Weighted cluster bounds for the Hubbard model with exchange on the dimerized chain at n = 1

Spin-½ electrons move on an infinite one-dimensional lattice with sites A and B in each cell. Each cell's bonds, with the far end's cell offset in brackets, are of two types:
  α (strong): A–B, with t = 1, J = −0.4
  β (weak): B–A(1), with t = 0.7, J = −0.2
Each site has two bonds.

  H = Σ_bonds [−t T_ij + J S_i·S_j] + Σ_sites (U/2) q_i²,

with T_ij = Σ_σ (c†_iσ c_jσ + h.c.), q_i = n_i − 1 and S_i the spin at i. Here U = 4. There is n = 1 electron per site, and e is the ground-state energy per site. How well do clusters of 2 to 8 sites bound e from below?

Bounds are rounded outwards (lower ones down, upper ones up), and levels are rounded down unless marked “about”. Unless stated otherwise, gaps and percentages come from the printed numbers.

Single bonds. Sharing each site's terms equally among its bonds writes H as a sum of two-site operators h.
  α, 1 per cell: h = −T_12 − 0.4 S_1·S_2 + (q_1² + q_2²). Its covalent and even ionic singlets form [[0.3, −2], [−2, 2]]. With N = 0 to 4 electrons the lowest levels are 2, 0, 1.15 − 0.05√1889 ≥ −1.0232, 0 and 2.
  β, 1 per cell: h = −0.7 T_12 − 0.2 S_1·S_2 + (q_1² + q_2²). Its covalent and even ionic singlets form [[0.15, −1.4], [−1.4, 2]]. The levels are 2, 0.3, −0.6030, 0.3 and 2.
The minima add, so e ≥ [−1.0232 − 0.603]/2 = −0.8131.

Upper bounds come from trial states. Uncorrelated sites, filled at random so as to minimize just the on-site terms, have energy 0. A Hartree–Fock state (local spins up to 0.41, hardly any net spin) gives e ≤ −0.28692. Matrix-product states of bond dimension 16 and 40 give e ≤ −0.36154 and −0.36169. A gap is the distance from a lower bound to −0.36169, relative to the energy 0.36169 gained over the uncorrelated sites.

Anderson's clusters. Averaging a ground state over the lattice's symmetries keeps its energy and gives equivalent terms equal means. All sites are equivalent. So if a cluster operator h has the same total coefficient, for each type of term, as one cell of H, then 2e = ⟨h⟩, which is at least the lowest level λ of h over all sectors of particle number and Sᶻ. Particle–hole symmetry makes a chemical potential unnecessary. A cluster's means refer to the lowest state of h, or to a mixture if there are several. The table gives the lower bound on e when each total is shared equally, and when the shares are optimized. Sites are named by position, so B1 is site B of cell 1.
row | sites | bonds | largest sector | equal weights | optimized | gap | seconds
(a) | A0 B0 A1 | 1α 1β | 9 | −0.53034 | −0.44650 | 23% | <0.1
(b) | A0 B0 A1 B1 | 2α 1β | 36 | −0.46871 | −0.41636 | 15% | <0.1
(c) | A0 B0 A1 B1 A2 | 2α 2β | 100 | −0.45310 | −0.37906 | 4.8% | 0.2
(d) | A0 B0 A1 B1 A2 B2 | 3α 2β | 400 | −0.41384 | −0.37480 | 3.6% | 0.3
(e) | A0 B0 A1 B1 A2 B2 A3 | 3α 3β | 1225 | −0.42433 | −0.36657 | 1.3% | 2
(f) | A0 B0 A1 B1 A2 B2 A3 B3 | 4α 3β | 4900 | −0.39519 | −0.36561 | 1.1% | 8
With equal weights (e) loses to some smaller cluster. Optimized, (c) with 5 sites beats every equal-weight row.

Number the sites as listed, from 1. Row (a) has bonds α 12, β 23. Its optimized weights round to
  h = −T_12 − 0.7 T_23 − 0.4 S_1·S_2 − 0.2 S_2·S_3 + 0.94 q_1² + 3.16 q_2² − 0.1 q_3².
With 0, 1, 2, … electrons the lowest levels are about 4.00, 0.34, −0.895, −0.893, −0.895, 0.34, 4.00. The proved minimum gives e ≥ −0.89515/2 ≥ −0.44758. A separate certificate, not shown, has less rounded coefficients, and its own minimum over all particle numbers gives −0.44650.

Row (c) has bonds α 12 34, β 23 45. Its optimized weights round to
  h = −0.26 T_12 − 0.74 T_34 − 0.47 T_23 − 0.23 T_45 − 0.11 S_1·S_2 − 0.29 S_3·S_4 − 0.16 S_2·S_3 − 0.04 S_4·S_5 + 0.16 q_1² + 0.91 q_2² + 1.66 q_3² + 1.28 q_4² − 0.01 q_5².
The levels are about 4.00, 1.66, 0.24, −0.53, −0.756, −0.758, −0.756, −0.53, 0.24, 1.66, 4.00. The proved minimum gives e ≥ −0.75840/2 = −0.37920. A separate certificate with less rounded coefficients gives −0.37906.

Row (d) has bonds α 12 34 56, β 23 45. Its optimized weights round to
  h = −0.28(T_12 + T_56)/2 − 0.72 T_34 − 0.7(T_23 + T_45)/2 − 0.15(S_1·S_2 + S_5·S_6)/2 − 0.25 S_3·S_4 − 0.2(S_2·S_3 + S_4·S_5)/2 + 0.1(q_1² + q_6²)/2 + 1.08(q_2² + q_5²)/2 + 2.82(q_3² + q_4²)/2.
The levels are about 4.00, 1.80, 0.45, −0.16, −0.61, −0.69, −0.750, −0.69, −0.61, −0.16, 0.45, 1.80, 4.00. The proved minimum gives e ≥ −0.74961/2 ≥ −0.37481. A separate certificate with less rounded coefficients gives −0.37480.

Row (e) has bonds α 12 34 56, β 23 45 67. In its certificate, h is the sum over rows of the coefficient times the average of the operators.
operators | equal share | mean at equal shares (uncertified) | optimized coefficient, rounded
T_ij on α bonds, total −1:
  T_12 | 1/3 | 1.52 | −0.075
  T_34 | 1/3 | 1.46 | −0.525
  T_56 | 1/3 | 1.37 | −0.4
T_ij on β bonds, total −0.7:
  T_23 | 1/3 | 0.55 | −0.216
  T_45 | 1/3 | 0.58 | −0.368
  T_67 | 1/3 | 0.74 | −0.116
q_i², total 4:
  q_1² | 1/7 | 0.20 | 0.031
  q_2² | 1/7 | 0.23 | 0.284
  q_3² | 1/7 | 0.23 | 0.957
  q_4² | 1/7 | 0.23 | 1.149
  q_5² | 1/7 | 0.22 | 0.947
  q_6² | 1/7 | 0.23 | 0.636
  q_7² | 1/7 | 0.08 | −0.004
S_i·S_j on α bonds, total −0.4:
  S_1·S_2 | 1/3 | −0.55 | −0.038
  S_3·S_4 | 1/3 | −0.50 | −0.221
  S_5·S_6 | 1/3 | −0.45 | −0.141
S_i·S_j on β bonds, total −0.2:
  S_2·S_3 | 1/3 | −0.08 | −0.069
  S_4·S_5 | 1/3 | −0.10 | −0.111
  S_6·S_7 | 1/3 | −0.23 | −0.02
The levels are about 4.00, 2.27, 0.98, 0.14, −0.42, −0.684, −0.733, −0.733, −0.733, −0.684, −0.42, 0.14, 0.98, 2.27, 4.00. The proved minimum gives e ≥ −0.73318/2 = −0.36659. A separate certificate with less rounded coefficients gives −0.36657. Equal weights let ⟨T_67⟩ exceed ⟨T_23⟩ by 0.19, and the optimum brings both to about 0.58.

Reweighting (e) gains 0.05776, or 92% of its gap at equal weights. By the unrounded bounds of separate runs, reweighting only q_i² gives 51% of that gain, only S_i·S_j gives 8% and only T_ij gives 3%. Reweighting all but q_i² gives 11%, all but S_i·S_j gives 98% and all but T_ij gives 75%.

The gap 0.00488 of (e) splits among the terms of H by the difference of their uncertified means:
term | coefficient per site | mean in the bound | in the best trial state | part of the gap
T_ij on α bonds | −0.5 | 1.36236 | 1.38776 | −0.0127
T_ij on β bonds | −0.35 | 0.57948 | 0.50105 | 0.0275
q_i² | 2 | 0.20122 | 0.19507 | −0.0123
S_i·S_j on α bonds | −0.2 | −0.51461 | −0.54160 | 0.0054
S_i·S_j on β bonds | −0.1 | −0.12061 | −0.09080 | −0.0030

Result: −0.36561 ≤ e ≤ −0.36169, a gap of 1.1%. The lower bound comes from row (f), by a separate certificate that is not shown. The best mean-field energy found, −0.28692, is too high by 0.07477 to 0.07869.